Handy–Bessis bounds for the asymmetric double well 0.5x⁴ + 2x³ − 2x² − 0.1x

A particle on the whole line has H = p² + V, with V = 0.5x⁴ + 2x³ − 2x² − 0.1x and ħ = 2m = 1. V has a local minimum of −34.9 at x ≈ −3.56; a local minimum of −0.284 at x ≈ 0.582; a local maximum of 0.00122 at x ≈ −0.0241. Bound the lowest level, E₀.

Bounds, including derived ones, are rounded outwards (lower ones down, upper ones up). Widths come from the printed numbers.

The lowest state has no node, so μₜ = ∫xᵗψ dx are the moments of a positive measure. For a test function h, (H − E)h = R with
  R = −h″ + (0.5x⁴ + 2x³ − 2x² − 0.1x − E)h.
At E = E₀, ∫Rψ dx = 0. Taking h = xᵗ gives
  0.5μₜ₊₄ + 2μₜ₊₃ − 2μₜ₊₂ − 0.1μₜ₊₁ − Eμₜ − t(t − 1)μₜ₋₂ = 0
With μ₀ = 1, in terms of E, μ₁, μ₂ and μ₃,
  μ₄ = 2E + 0.2μ₁ + 4μ₂ − 4μ₃
  μ₅ = −8E − 0.8μ₁ + 2Eμ₁ − 15.8μ₂ + 20μ₃
  μ₆ = 4 + 40E + 4μ₁ − 8Eμ₁ + 79.2μ₂ + 2Eμ₂ − 95.8μ₃
  μ₇ = −16 − 191.6E − 7.16μ₁ + 40Eμ₁ − 379.2μ₂ − 8Eμ₂ + 462.4μ₃ + 2Eμ₃

Their Hankel matrix must be positive. For instance,
  μ₂μ₄ − μ₃² = 2Eμ₂ + 0.2μ₁μ₂ + 4μ₂² − 4μ₂μ₃ − μ₃² ≥ 0
Where that fails, some h has R > 0, which the integral above forbids at E₀. At E = −33,
  h = x⁴ + 14x³ + 71x² + 154.2x + 122.6
  h″ = 12x² + 84x + 142
  R = 0.5x⁸ + 9x⁷ + 61.5x⁶ + 191x⁵ + 259.3x⁴ + 391.7x³ + 2070.38x² + 4992.34x + 3903.8
R is positive, with minimum 0.27 at x ≈ −3.57. As h > 0 too, the local energy E + R/h exceeds E, and E₀ > −33 (Barta).
At E = −28,
  h = x⁶ + 21x⁵ + 178x⁴ + 777x³ + 1840x² + 2248x + 1116
  h″ = 30x⁴ + 420x³ + 2136x² + 4662x + 3680
  R = 0.5x¹⁰ + 12.5x⁹ + 129x⁸ + 702.4x⁷ + 2143.9x⁶ + 3820.2x⁵ + 6250.3x⁴ + 18888x³ + 46927.2x² + 58170.4x + 27568
R is positive, with minimum 1.2 at x ≈ −2.94. Here h changes sign at x ≈ −4.53 and −2.71. Kept only where h < 0, so that hR < 0, the test function is a trial state of energy below E, so E₀ < −28.
The table has the best bounds found as more moments are used, each with an exactly checked h. Diagonalization guides the search for E. The interval's width is relative to the first excitation energy, E₁ − E₀ ≈ 7.27.

moments up to | matrix size | E₀ | width | seconds
x⁴ | 3 | ≥ −35.0 | — | 0.01
x⁶ | 4 | ≥ −35.0 | — | 0.01
x⁸ | 5 | ≥ −32.7 | — | 0.02
x¹⁰ | 6 | [−32.6, −29.2] | 0.47 | 0.02
x¹² | 7 | [−31.7, −30.0] | 0.23 | 0.03
x¹⁴ | 8 | [−31.43, −30.74] | 0.095 | 0.03
x¹⁶ | 9 | [−31.33, −31.04] | 0.040 | 0.04
x²⁰ | 11 | [−31.192, −31.130] | 0.0085 | 0.07
x²⁴ | 13 | [−31.1572, −31.143] | 0.0020 | 0.1
x²⁸ | 15 | [−31.1532, −31.1504] | 3.9×10⁻⁴ | 0.1
x³² | 17 | [−31.15257, −31.15200] | 7.8×10⁻⁵ | 0.2
x⁴⁰ | 21 | [−31.152198, −31.152176] | 3.0×10⁻⁶ | 0.4

Any positive factor may multiply both the measure and the test function, which changes the recursion. With moments up to x¹⁴, and factors scaled to the diagonalized state's size:

factor | E₀ | width
exp(−0.01x²) | [−31.41, −30.72] | 0.095
exp(−0.02x²) | [−31.38, −30.70] | 0.094
exp(−0.05x²) | [−31.33, −30.66] | 0.092

With the factor exp(−0.05x²),
  R = −h″ + 0.2xh′ + (0.5x⁴ + 2x³ − 2.01x² − 0.1x + 0.1 − E)h
  0.5μₜ₊₄ + 2μₜ₊₃ − 2.01μₜ₊₂ − 0.1μₜ₊₁ + [0.1(2t + 1) − E]μₜ − t(t − 1)μₜ₋₂ = 0
At E = −32.6,
  h = x⁶ + 10x⁵ + 20x⁴ − 60x³ − 130x² + 355x + 737
  h′ = 6x⁵ + 50x⁴ + 80x³ − 180x² − 260x + 355
  h″ = 30x⁴ + 200x³ + 240x² − 360x − 260
  R = 0.5x¹⁰ + 7x⁹ + 27.99x⁸ − 10.2x⁷ − 192.3x⁶ + 373.1x⁵ + 1985.8x⁴ − 1424.55x³ − 6059.87x² + 11965.8x + 24359.9
R is positive, with minimum 1.9 at x ≈ −3.56. Also h > 0, so E₀ > −32.6.
At E = −30.2,
  h = x⁸ + 22x⁷ + 203x⁶ + 1025x⁵ + 3110x⁴ + 5887x³ + 6997x² + 5032x + 1787
  h′ = 8x⁷ + 154x⁶ + 1218x⁵ + 5125x⁴ + 12440x³ + 17661x² + 13994x + 5032
  h″ = 56x⁶ + 924x⁵ + 6090x⁴ + 20500x³ + 37320x² + 35322x + 13994
  R = 0.5x¹² + 13x¹¹ + 143.49x¹⁰ + 874.18x⁹ + 3226.67x⁸ + 7780.35x⁷ + 15257.4x⁶ + 35524.63x⁵ + 86935.83x⁴ + 154168.28x³ + 173392.83x² + 117975.3x + 40152.1
R is positive, with minimum 0.82 at x ≈ −3.07. Here h changes sign at x ≈ −4.42 and −2.46, so E₀ < −30.2.

moments up to | E₀ with this factor | width | seconds
x⁴ | ≥ −35.0 | — | 0.01
x⁶ | [−34.8, 5.1] | 5.5 | 0.03
x⁸ | [−32.9, −3.1] | 4.1 | 0.03
x¹⁰ | [−32.2, −28.1] | 0.56 | 0.03
x¹² | [−31.9, −30.5] | 0.19 | 0.03
x¹⁴ | [−31.33, −30.66] | 0.092 | 0.04
x¹⁶ | [−31.33, −31.06] | 0.037 | 0.04
x²⁰ | [−31.176, −31.120] | 0.0077 | 0.07
x²⁴ | [−31.1559, −31.144] | 0.0016 | 0.1
x²⁸ | [−31.1537, −31.1513] | 3.3×10⁻⁴ | 0.2
x³² | [−31.15249, −31.15203] | 6.3×10⁻⁵ | 0.2
x⁴⁰ | [−31.152198, −31.152181] | 2.3×10⁻⁶ | 0.6

Let E* be the lowest level for V = 0.5x⁴ + 2x³ − 2x² − 0.05x. With test functions exp(−0.05x²) h,
  R = −h″ + 0.2xh′ + (0.5x⁴ + 2x³ − 2.01x² − 0.05x + 0.1 − E)h
  0.5μₜ₊₄ + 2μₜ₊₃ − 2.01μₜ₊₂ − 0.05μₜ₊₁ + [0.1(2t + 1) − E]μₜ − t(t − 1)μₜ₋₂ = 0
  μ₄ = −0.2 + 2E + 0.1μ₁ + 4.02μ₂ − 4μ₃
  μ₅ = 0.8 − 8E − μ₁ + 2Eμ₁ − 15.98μ₂ + 20.02μ₃
  μ₆ = (−10 + 100100E + 11005μ₁ − 20000Eμ₁ + 197701μ₂ + 5000Eμ₂ − 240150μ₃)/2500
At E = −33.2,
  h = x⁴ + 14.5x³ + 77x² + 177.5x + 151.44
  h′ = 4x³ + 43.5x² + 154x + 177.5
  h″ = 12x² + 87x + 154
  R = 0.5x⁸ + 9.25x⁷ + 65.49x⁶ + 213.555x⁵ + 309.325x⁴ + 433.805x³ + 2269.6306x² + 5851.678x + 4888.952
R is positive, with minimum 0.068 at x ≈ −3.59. Also h > 0, so E* > −33.2.
At E = −27,
  h = x⁶ + 22x⁵ + 194x⁴ + 874x³ + 2120x² + 2640x + 1334
  h′ = 6x⁵ + 110x⁴ + 776x³ + 2622x² + 4240x + 2640
  h″ = 30x⁴ + 440x³ + 2328x² + 5244x + 4240
  R = 0.5x¹⁰ + 13x⁹ + 138.99x⁸ + 780.73x⁷ + 2445.26x⁶ + 4411.76x⁵ + 7024.7x⁴ + 21025.4x³ + 53158.66x² + 66761.3x + 31911.4
R is positive, with minimum 1.7 at x ≈ −4.28. Here h changes sign at x ≈ −4.48 and −2.61, so E* < −27.
Moments up to x⁴⁰ put E* in [−31.326568, −31.326552], and E* − E₀ in [−0.174387, −0.174354].